A static Holstein distortion of the extended Hubbard model on the chain at n = 1/2

Spin-½ electrons move on an infinite one-dimensional lattice with sites A and B in each cell. Each cell's bonds, with the far end's cell offset in brackets, are A–B, B–A(1). Each site has two bonds.

  H = Σ_bonds [−t T_ij + V n_i n_j] + Σ_sites U d_i,

with T_ij = Σ_σ (c†_iσ c_jσ + h.c.), n_i = n_i↑ + n_i↓ and d_i = n_i↑ n_i↓. Here t = 1, V = 0.5 and U = 4. There are n = 1/2 electrons per site, or 1 per cell, and e is the ground-state energy per site. A static distortion adds u n_i to H on A, and subtracts it on B, at an elastic cost Ku² per site, with |u| ≤ 4. For which K does the minimum of Φ = e(u) + Ku² provably lie at u ≠ 0, and where?

Bounds on e, Φ and |u| are rounded outwards (lower ones down, upper ones up), and the limits on K down. Gaps come from the printed numbers.

Lower bounds come from Anderson's argument. In a symmetry-averaged state equivalent terms have equal means, so one cell of H − μ Σ n_i has the same mean as any cluster operator h with the same total coefficient for each type of term. That mean is at least the lowest level of h over all particle numbers. All sites are equivalent. At u ≠ 0 only the symmetries that keep the distortion count, so some types split. The coefficients are optimized on the sites A0 B0 A1 B1, and then on A0 B0 A1 B1 A2 B2 A3, there with T_ij and S_i·S_j allowed on further pairs (S_i the spin at i), in 1 s a point. Sites are named by position, so B1 is site B of cell 1. Upper bounds are from matrix-product states of bond dimension up to 56. The gap between the two is given relative to the energy 0.8073 that the undistorted trial state gains over uncorrelated sites, filled at random so as to minimize just the on-site terms. At u = 0 these have energy 0.1250.

At u = 0, with sites numbered from 1 as listed, the coefficients on four sites, at μ = −0.12, round to
  h = −1.67(T_12 + T_34)/2 − 0.33 T_23 + 1.74(d_1 + d_4)/2 + 6.26(d_2 + d_3)/2 − 0.45(n_1 n_2 + n_3 n_4)/2 + 1.45 n_2 n_3 + 0.66(n_1 + n_4)/2 − 0.42(n_2 + n_3)/2.
With 0, 1, 2, … electrons the lowest levels are about 0.00, −1.05, −1.457, −1.454, −1.17, 0.49, 2.55, 6.64, 12.48. The proved minimum gives e ≥ [−1.4572 − 0.12]/2 = −0.7886.

At u = 2, the coefficients on four sites, at μ = −0.91, round to
  h = −0.44 T_12 − 0.85 T_23 − 0.71 T_34 + 0.24 d_1 + 3.76 d_3 + 3.71 d_2 + 0.29 d_4 − 0.2 n_1 n_2 + 0.99 n_2 n_3 + 0.21 n_3 n_4 + 0.5 n_1 + 2.41 n_3 − 1.04 n_2 − 0.05 n_4.
The levels are about 0.00, −1.36, −1.595, −1.50, −1.33, −0.57, 1.38, 6.85, 15.64. The proved minimum gives e ≥ [−1.5951 − 0.91]/2 ≥ −1.2526.

The table's other lower bounds, including all those on 7 sites, come from separate certificates that are not shown. Unless stated otherwise, what follows uses the better lower bound in each row.
u | lower bound, 4 sites | lower bound, 7 sites | upper bound | gap
0 | −0.7886 | −0.7084 | −0.6823 | 3.2%
0.25 | −0.7974 | −0.7192 | – | –
0.5 | −0.8234 | −0.7501 | −0.7305 | 2.4%
1 | −0.9221 | −0.8642 | −0.8530 | 1.4%
1.5 | −1.0705 | −1.0284 | −1.0222 | 0.77%
2 | −1.2526 | −1.2225 | −1.2189 | 0.45%
2.5 | −1.4560 | −1.4344 | −1.4319 | 0.31%
3 | −1.6729 | −1.6568 | −1.6551 | 0.21%
4 | −2.1300 | −2.1203 | – | –

The lattice distorts if some trial state has Φ below the lower bound at u = 0:
  u = 0.5: (−0.7084 + 0.7305)/0.5² proves it for K < 0.088
  u = 1: (−0.7084 + 0.8530)/1² proves it for K < 0.144
  u = 1.5: (−0.7084 + 1.0222)/1.5² proves it for K < 0.139
  u = 2: (−0.7084 + 1.2189)/2² proves it for K < 0.127
  u = 2.5: (−0.7084 + 1.4319)/2.5² proves it for K < 0.115
  u = 3: (−0.7084 + 1.6551)/3² proves it for K < 0.105
So u ≠ 0 for every K < 0.144. The bound from four sites would reach K < 0.107. If the trial energy at u = 0 were exact, the limit would be 0.192.

A symmetry reverses u, and e is concave in u since H is linear in it. So between grid points e lies above the chords of the lower bounds. At K = 0.12 the best trial state has Φ ≤ −1.0222 + 0.12 × 1.5² ≤ −0.7522.
range of u | slope of the chord | Φ is at least | verdict
0 to 0.25 | −0.0432 | −0.7123 | excluded
0.25 to 0.5 | −0.1236 | −0.7201 | excluded
0.5 to 1 | −0.2282 | −0.7445 | excluded
1 to 1.5 | −0.3284 | −0.7605 | possible
1.5 to 2 | −0.3882 | −0.7601 | possible
2 to 2.5 | −0.4238 | −0.7425 | excluded
2.5 to 3 | −0.4448 | −0.6844 | excluded
3 to 4 | −0.4635 | −0.5768 | excluded
Solving for the crossings, and rounding outwards, leaves 1.1 ≤ |u| ≤ 1.88.

At K = 0.08, u = 3 gives Φ ≤ −0.9351, which leaves 2.51 ≤ |u| ≤ 3.08. At K = 0.2, u = 0 gives Φ ≤ −0.6823, which leaves |u| ≤ 0.88. At K = 0.7, u = 0 gives Φ ≤ −0.6823, which leaves |u| ≤ 0.23.